Certifying the spin gap of an 11-site piece of the triangular lattice in the Hubbard model

The sites, with one orbital each, lie on a triangular grid:

   1   2   3   4   5
 6   7       8       9
          10  11

The 14 nearest-neighbour bonds are 1–2–3–4–5, 6–7, 10–11, 1–6, 1–7, 2–7, 3–8, 4–8, 5–9, 8–10 and 8–11. The Hamiltonian is H = −t Σ hᵢⱼ + Σ εᵢnᵢ + U Σ nᵢ↑nᵢ↓, where hᵢⱼ = Σσ (c†ᵢσ cⱼσ + h.c.) hops along a bond. Here t = −1 and U = 2, so energies are in units of |t|. The site energy εᵢ is −2 on site 6, and 0 elsewhere.

For nine electrons in this finite lattice model, E(S) is the lowest energy with total spin S. Which spin lies lowest, and by how much?

Bounds are rounded outwards (lower ones down, upper ones up). Gaps and ratios come from the rounded numbers.

The one-electron levels are −2.7106, −1.7796, −1.7029, −1 (twice), −0.8997, −0.2211, 0.8084, 1.4163, 2.3006 and 2.7884, so nine free electrons leave an open shell, with three in the two orbitals at −1. The table has the first four of the five possible spins.

S | multiplets | free electrons | E(S) ≤ (Lanczos vector)
1/2 | 76,230 | −15.39 | −12.2824
3/2 | 58,080 | −15.29 | −12.2751
5/2 | 16,335 | −13.80 | −11.3214
7/2 | 1,760 | −11.22 | −9.6181

The trial states suggest Δ = E(3/2) − E(1/2) ≈ 0.0073, but a positive lower bound on Δ needs a lower bound on E(3/2) above −12.2824. We minimize ⟨H⟩ over moments for which ⟨A†B⟩ is a positive semidefinite matrix, and verify the dual solution in interval arithmetic. The sector enters as ⟨A†Z⟩ = 0 for Z = Σnᵢ − 9 and the total Sᶻ − S and S⁺, which annihilate a multiplet's top state. Moments are averaged over the four permutations of the sites that preserve H. Rung 0 draws A and B from 1, cᵢσ, nᵢ, nᵢ↑nᵢ↓, cᵢ↑cᵢ↓ and the spins Sᵢ, and each later rung adds a family, all together with adjoints, spin-rotated images and i ↔ j.

rung | added | moments | seconds | E(1/2) ≥ | E(3/2) ≥ | Δ ≥ | Δ ≤
0 | – | 515 and 515 | 0.6 | −14.8631 | −14.5965 | −2.3141 | 2.5880
1 | nᵢ↓cᵢ↑ on the 11 sites | 739 and 739 | 0.9 | −13.0692 | −12.6782 | −0.3958 | 0.7941
2 | Sᶻᵢcⱼ↑ + S⁻ᵢcⱼ↓ on the 14 bonds | 1719 and 1719 | 6.9 | −12.5069 | −12.4075 | −0.1251 | 0.2318
3 | Sᶻᵢcₖ↑ + S⁻ᵢcₖ↓ on the 12 pairs i, k two bonds apart | 3221 and 3221 | 32 | −12.4273 | −12.3656 | −0.0832 | 0.1522
4 | c†ᵢσ cⱼσ′ and cᵢσ cⱼσ′ on the 14 bonds | 4413 and 4413 | 63 | −12.4045 | −12.3508 | −0.0684 | 0.1294

No rung proves Δ > 0: the last leaves 0.0757 between the bounds on E(3/2), which is 10 times the expected gap. The differences of each rung's two lower bounds, 0.3910, 0.0994, 0.0617 and 0.0537 from rung 1 on, are only estimates. At rung 2, a rotation-invariant mixture with only ⟨S²⟩ ≥ 15/4 has 860 moments and gives E(3/2) ≥ −12.5105, a loss of 0.1030. Keeping Sᶻ = 3/2 but dropping the condition on S⁺ gives −12.4077, a loss of 0.0002.

Some uncertified moments at rung 4, beside the symmetry-averaged trial states', are:

moment | S = 1/2, optimum | S = 1/2, trial | S = 3/2, optimum | S = 3/2, trial
⟨Sᶻ₁⟩ | 0.061 | −0.089 | 0.266 | 0.268
⟨Sᶻ₂⟩ | 0.013 | 0.038 | 0.061 | 0.061
⟨Sᶻ₃⟩ | −0.002 | −0.002 | 0.009 | −0.002
⟨Sᶻ₄⟩ | −0.002 | −0.006 | 0.006 | −0.005
⟨Sᶻ₅⟩ | 0.014 | 0.040 | 0.062 | 0.067
⟨Sᶻ₆⟩ | −0.003 | 0.033 | −0.001 | −0.010
⟨Sᶻ₈⟩ | 0.017 | 0.044 | 0.078 | 0.080
⟨Sᶻ₉⟩ | 0.040 | 0.111 | 0.183 | 0.190
⟨h₁₂⟩ | −0.589 | −0.565 | −0.578 | −0.558
⟨h₁₆⟩ | −1.020 | −1.034 | −1.026 | −1.038
⟨h₁₇⟩ | −0.461 | −0.464 | −0.462 | −0.468
⟨h₂₃⟩ | −1.251 | −1.289 | −1.258 | −1.292
⟨h₃₄⟩ | −0.665 | −0.675 | −0.688 | −0.686
⟨h₃₈⟩ | −0.856 | −0.853 | −0.839 | −0.843
⟨h₄₅⟩ | −1.152 | −1.138 | −1.136 | −1.135
⟨h₄₈⟩ | −0.807 | −0.826 | −0.816 | −0.824
electrons per orbital at −1.7796 | 1.919 | 1.936 | 1.924 | 1.937
electrons per orbital at −1.7029 | 1.921 | 1.945 | 1.918 | 1.943
electrons per orbital at −1.0000 | 1.020 | 1.000 | 1.002 | 1.000
electrons per orbital at −0.8997 | 0.990 | 0.995 | 0.991 | 0.983
electrons per orbital at −0.2211 | 0.111 | 0.092 | 0.140 | 0.100

For other values of U the first rungs give these lower bounds on Δ.

U | E(1/2) ≤ | E(3/2) ≤ | difference | rung 1 | rung 2
−8 | −41.060 | −35.216 | 5.844 | 4.474 | 4.865
−2 | −20.534 | −19.349 | 1.185 | 0.795 | 0.973
1 | −13.635 | −13.640 | −0.005 | −0.122 | −0.043
4 | −10.410 | −10.371 | 0.039 | −1.201 | −0.394
8 | −8.828 | −8.755 | 0.073 | −2.045 | −0.606
16 | −7.905 | −7.898 | 0.007 | −2.542 | −0.692